Band minimum with anisotropic spin–orbit coupling, in a centred rectangular lattice with plane group cm

A spin-½ particle in the infinite plane has H = p² + 0.8 p₁σy − 0.4 p₂σx + V, where p₁ and p₂ are the components of −i∇ along ∇x and across it (on the side of ∇y), and

V = −0.6 C₁ + 0.6 C₂ + 0.4 C₃
C₁ = cos x cos y
C₂ = cos x sin y
C₃ = cos 2y

The coordinates are the phases bᵢ·r of the conventional cell's reciprocal basis, so ∇² = ∂x² + 1.5∂y², with energies in units of ħ²b₁²/2m. Reciprocal vectors G = (h, j) have integer entries with h + j even, and |G|² = h² + 1.5j². Bound its least energy E₁ over all Bloch vectors.

Bounds are rounded outwards (lower ones down, upper ones up), and squared distances are rounded up. Percentages come from the printed numbers.

Term by term V ≥ −(0.6×1 + 0.6×1 + 0.4×1) = −1.6, and subdividing the cell proves V ≥ v = −1.09. First bound E₀, the least energy of p² + V, whose eigenfunction is positive and so fully symmetric.

function | t = p² | mean square
f₁ = 1 | 0 | 1
f₂ = cos x cos y | 2.5 | 1/4
f₃ = cos x sin y | 2.5 | 1/4
f₄ = cos 2x | 4 | 1/2
f₅ = cos 2y | 6 | 1/2
f₆ = sin 2y | 6 | 1/2
f₇ = cos 2x cos 2y | 10 | 1/4
f₈ = cos 2x sin 2y | 10 | 1/4
f₉ = cos x cos 3y | 14.5 | 1/4

C₁f₁ = f₂
C₂f₁ = f₃
C₃f₁ = f₅
Vf₁ = −0.6 f₂ + 0.6 f₃ + 0.4 f₅
C₁f₂ = (1/4) f₁ + (1/4) f₄ + (1/4) f₅ + (1/4) f₇
C₂f₂ = (1/4) f₆ + (1/4) f₈
C₃f₂ = (1/2) f₂ + (1/2) f₉
Vf₂ = −0.15 f₁ + 0.2 f₂ − 0.15 f₄ − 0.15 f₅ + 0.15 f₆ − 0.15 f₇ + 0.15 f₈ + 0.2 f₉

Orthogonal to f₁ and f₂, p² + V ≥ t + v ≥ 2.5 − 1.09 = 1.41. So E = −0.106 is a lower bound if the Schur complement of p² + V − E on f₁ and f₂ is nonnegative. Each other function lowers that by at most the product of its couplings over t + v − E, which leaves [[a, b], [b, c]], with
a = 0.106 − 0.09/1.516 − 0.08/5.016 ≥ 0.0306
c = 0.7015 − 0.01125/3.016 − 0.0225/5.016 − 0.01125/9.016 − 0.01/13.516 ≥ 0.6912
|b| = |−0.15 + 0.03/5.016| ≤ 0.1441
As a > 0 and ac ≥ b², E₀ ≥ −0.106. From above, f₁ + u f₂ has energy (−0.3 u + 0.675 u²)/(1 + 0.25 u²), and u = 0.22 gives E₀ ≤ −0.032. More functions give −0.0850 ≤ E₀ ≤ −0.0849.

Without V the least energy is min [p² − 0.8 |p|] = −0.16, so E₁ ≥ −1.250. Multiplying the minimizing spinor plane wave by that eigenfunction gives E₁ ≤ E₀ − 0.16 ≤ −0.244. Completing squares, H = (p₁ + 0.4σy)² + (p₂ − 0.2σx)² − 0.2 + V. A gauge field, even a matrix one, can't bring the kinetic energy below that of the spinor's modulus, so this diamagnetic inequality gives E₁ ≥ E₀ − 0.2 ≥ −0.285. Or give a share s of p² to the spin terms and the rest to V, and add the two parts' least energies. These rows include the best of s = 0.1, 0.2, …, 0.9:

s | spin part ≥ | lattice part ≥ | E₁ ≥
0.4 | −0.400 | −0.141 | −0.541
0.6 | −0.267 | −0.207 | −0.474
0.8 | −0.200 | −0.366 | −0.566

V's symmetries, with the spin turned to match, and time reversal leave 1/4 of the zone, a quadrilateral with corners Γ = (0, 0), (1, 0), (1, 1/6) and (0, 5/6). Keep 82 spinor waves, and use H ≥ p² − 0.8 |p| − 1.09 on the rest, with |p| ≥ |G| − max |k|, in a Schur complement at energy 1.1, to get a lower matrix. Cut the domain into cells, and let μ be the lower matrix's least eigenvalue at k, which is at most the lowest band there. For any point c, μ − |k − c|² is concave in k, so its least value at the corners bounds the whole cell. With rounded entries, eight triangles give E₁ ≥ −0.253:

corners | μ there | c | squared distance to c | least difference
Γ, (1/2, 0), (1/4, 1/24) | −0.097, −0.240, −0.226 | (0.39, 0) | 0.153, 0.013, 0.023 | −0.253
Γ, (1/2, 1/12), (1/2, 1/2) | −0.097, −0.232, 0.036 | (0.38, 0.08) | 0.154, 0.015, 0.279 | −0.251
Γ, (1/2, 1/2), (0, 5/12) | −0.097, 0.036, −0.059 | (0.2, 0.2) | 0.100, 0.225, 0.111 | −0.197
(0, 5/12), (1/2, 1/2), (0, 5/6) | −0.059, 0.036, 0.093 | (0.14, 0.5) | 0.031, 0.130, 0.187 | −0.094
(1/4, 1/24), (1/2, 0), (1/2, 1/12) | −0.226, −0.240, −0.232 | (0.4, 0.02) | 0.024, 0.011, 0.017 | −0.251
(1/2, 0), (1, 0), (1/2, 1/12) | −0.240, 0.082, −0.232 | (0.5, 0.01) | 0.001, 0.251, 0.009 | −0.241
(1/2, 1/12), (1, 0), (1, 1/6) | −0.232, 0.082, 0.093 | (1/2, 1/12) | 0, 0.261, 0.261 | −0.232
(1/2, 1/12), (1, 1/6), (1/2, 1/2) | −0.232, 0.093, 0.036 | (1/2, 1/12) | 0, 0.261, 0.261 | −0.232

Ritz's value at about (0.401, 0), found by the bisection below, gives E₁ ≤ −0.248219. The slack is the distance to the best upper bound, as a share of E₀ − E₁ ≈ 0.163. Now bisect the worst cell repeatedly, each half keeping its parent's bound if that is better. Here the corner values and distances aren't rounded.

method | E₁ ≥ | slack | time
diamagnetic | −0.285 | 23% | –
sharing, s = 0.6 | −0.474 | 139% | –
two triangles | −0.388 | 86% | 18 ms
eight triangles | −0.2507 | 1.5% | 0.1 s
30 triangles | −0.248220 | 0.00061% | 0.4 s

So −0.248220 ≤ E₁ ≤ −0.248219. At Γ the band is at least −0.097, so the minimum isn't there. The spin terms gain between 1.02 and 1.03 times what they do without V. At other couplings:

spin–orbit terms times | E₀ − E₁ | without V | a near-best k
0.5 | [0.040, 0.041] | 0.040 | (0.20, 0)
1 | [0.163, 0.164] | 0.160 | (0.40, 0)
1.5 | [0.367, 0.368] | 0.360 | (0.60, 0)